Bose–Hubbard model on the hexagonal diamond lattice at fixed chemical potential: moment bootstrap

Each site of the infinite hexagonal diamond lattice (puckered honeycomb layers, joined by axial bonds) holds any number of bosons, n = b†b. A site has 3 layer bonds and 1 axial bond.
H = −Σ_layer (b_i†b_j + h.c.) − Σ_axial (b_i†b_j + h.c.) + 6 Σ n_i(n_i − 1) − 16 Σ n_i.
Bound e, the lowest energy per site over all particle numbers.

Bounds and proved ranges are rounded outwards (lower ends down, upper ends up). Gaps come from the rounded bounds.

For a first lower bound, dropping (b_i − b_j)†(b_i − b_j) ≥ 0 from every bond leaves 6n(n − 1) − 20n on each site. For n = 0, 1, 2, … this convex function starts 0, −20, −28, −24, −8, so e ≥ −28.

Trial states give the upper bounds −22.99 from a mean-field product with ⟨n⟩ = 2.04 and |⟨b⟩| = 1.22; −23.06 from a product of clusters of 4 sites.

The bootstrap works with the moments of a large periodic lattice's ground state, which stays a ground state when averaged over the space group, complex conjugation and the global phase. Let 1 be a neighbour of site 0 across a layer bond and 2 be a neighbour across an axial bond, and average over the choices. Then
e = −16⟨n⟩ + 6⟨b†²b²⟩ − 3⟨b₀†b₁⟩ − ⟨b₀†b₂⟩.
Minimizing this under constraints that the ground state obeys gives a lower bound. For any operators O, the matrix ⟨O†O′⟩ is positive (positivity), and ⟨[H, O]⟩ = 0 (stationarity). As no O can lower the energy, the matrix G(O, O′) = ½⟨O†[H, O′] + O′†[H, O]⟩ is positive too (stability). For example,
G(b, b) = 16⟨n⟩ − 12⟨b†²b²⟩ + 3⟨b₀†b₁⟩ + ⟨b₀†b₂⟩
G(b†, b†) = −16 + 8⟨n⟩ + 12⟨b†²b²⟩ − 3⟨b₀†b₁⟩ − ⟨b₀†b₂⟩
G(n, n) = 3⟨b₀†b₁⟩ + ⟨b₀†b₂⟩
G(b², b²) = 20⟨b†²b²⟩ − 24⟨b†³b³⟩ + 6⟨b₀†²b₀b₁⟩ + 2⟨b₀†²b₀b₂⟩
G(b†b², b†b²) = 4⟨b†²b²⟩ − 20⟨b†³b³⟩ − 12⟨b†⁴b⁴⟩ + 6⟨b₀†²b₀b₁⟩ + 2⟨b₀†²b₀b₂⟩ + 3⟨b₀†³b₀²b₁⟩ + ⟨b₀†³b₀²b₂⟩
G(b†², b†²) = −40 + 64⟨n⟩ + 124⟨b†²b²⟩ + 24⟨b†³b³⟩ − 12⟨b₀†b₁⟩ − 4⟨b₀†b₂⟩ − 6⟨b₀†²b₀b₁⟩ − 2⟨b₀†²b₀b₂⟩
G(b, b†b²) = 4⟨b†²b²⟩ − 12⟨b†³b³⟩ + 3⟨b₀†²b₀b₁⟩ + ⟨b₀†²b₀b₂⟩

The first rung is positivity for the operators 1, b₀², b₀³, and b, b† and n on site 0 and its 4 neighbours. Later rungs add stationarity and stability, which grow with the moments in use, and these groups of operators with their adjoints (not counting any that the first rung has):
hops (8 operators): b_i†b_j, n_j on bonds at site 0
far (24 operators): b within two steps
two-step (36 operators): b_i†b_k for two-step paths that contain site 0
cubics (42 operators): b_i, n_i b_i, n_i b_j, b_i†b_j² on the hops' bonds
pairs (17 operators): b_i², b_i b_j there
quartics (25 operators): b_i†²b_i², b_i†²b_i b_j, n_i n_j there
integers: ⟨O†(n₀ − m)(n₀ − m − 1)O′⟩ is positive, for m = 0…3 and O of degree 2 or less
Each dual certificate is checked in interval arithmetic. Its residual is controlled by a priori bounds ⟨b†ᵏbᵏ⟩ ≤ 2.7, 4.5, 5.6, 4.9, … for k = 1, 2, …, which follow from G(bᵏ, bᵏ) ≥ 0.

Each row keeps the earlier constraints. Where there was a choice, the first column shows the gap that each candidate would leave, and the best was taken. Gaps to −23.06 are relative to the size of the best trial state's hopping energy, which is 6.01.
gap if added | added | moments | largest matrix | e ≥ | gap | seconds (other candidates excluded)
– | first rung | 11 | 6 | −28.17 | 85% | 0.03
– | stationarity and stability | 22 | 6 | −28.17 | 85% | 0.02
hops 20%, far 85%, two-step 47%, cubics 33%, pairs 85%, quartics 55%, integers 82% | hops | 87 | 14 | −24.27 | 20% | 0.06
far 20%, two-step 15%, cubics 15%, pairs 16%, quartics 13%, integers 20% | quartics | 193 | 39 | −23.82 | 13% | 0.1
far 13%, two-step 9.8%, cubics 11%, pairs 13%, integers 12% | two-step | 325 | 75 | −23.65 | 9.8% | 0.4
far 9.7%, cubics 8.5%, pairs 9.8%, integers 9.7% | cubics | 551 | 75 | −23.57 | 8.5% | 1
far 7.5%, pairs 8.3%, integers 8.3% | far | 740 | 75 | −23.51 | 7.5% | 2
pairs 7.3%, integers 7.3% | integers | 754 | 75 | −23.50 | 7.3% | 2
– | pairs | 754 | 75 | −23.50 | 7.3% | 3
The last rung has 89 stationarity equations. Its gap is 15%* without quartics, 14% without stability, 9.5% without cubics, 9.0% without hops, 8.8% without two-step, 8.3% without far, 7.7% without stationarity and still 7.3% without integers or without pairs. An asterisk means that the solver stalled short of the optimum, and the entry is the best that was certified with those constraints or some of them.

Some optimal moments of the first and last rungs follow. They are uncertified, and quantities at an optimum use their unrounded values. Extremizing a moment on the last rung, with the energy held below the best trial state's, proves a range for it. A dash marks a first-rung moment that isn't in e.
moment | first rung | last rung | proved range
⟨n⟩ | 2.17 | 2.05 | 1.90 to 2.18
⟨b†²b²⟩ | 2.53 | 2.58 | 2.13 to 2.99
⟨b₀†b₁⟩ | 2.17 | 1.54 | 1.21 to 1.69
⟨b₀†b₂⟩ | 2.17 | 1.54 | 0.95 to 1.71
⟨n₀n₁⟩ | – | 4.13 | 3.56 to 4.67
⟨b†³b³⟩ | – | 1.49 | 0.89 to 2.01
At the last optimum, G(b, b†b²)² ≤ G(b, b) G(b†b², b†b²) reads 2.56² ≤ 8.02 × 4.88. The bounds leave open whether the density is exactly 2. In all, −23.50 ≤ e ≤ −23.06. Fitted to the last rung's moments, the operator A ≈ b₀ + 0.25n₀b₀ − 0.59 Σ_layer b_j − 0.59 Σ_axial b_j + 0.21n₀ Σ_layer b_j + 0.21n₀ Σ_axial b_j − 0.1 Σ_layer n_j b_j − 0.1 Σ_axial n_j b_j has ⟨A†A⟩ = 0.11 before rounding, against 2.1 for its first term alone, so its square is a nearly tight constraint.

With stationarity, stability, hops, quartics and two-step added, at other chemical potentials:
coefficient of Σ n | e ≥ | trial state's e | ⟨n⟩
−10 | −12.85 | −12.36 | 1.26 to 1.72
−13 | −17.87 | −17.32 | 1.52 to 1.98
−19 | −30.19 | −29.56 | 2.04 to 2.48
−22 | −37.49 | −36.82 | 2.30 to 2.74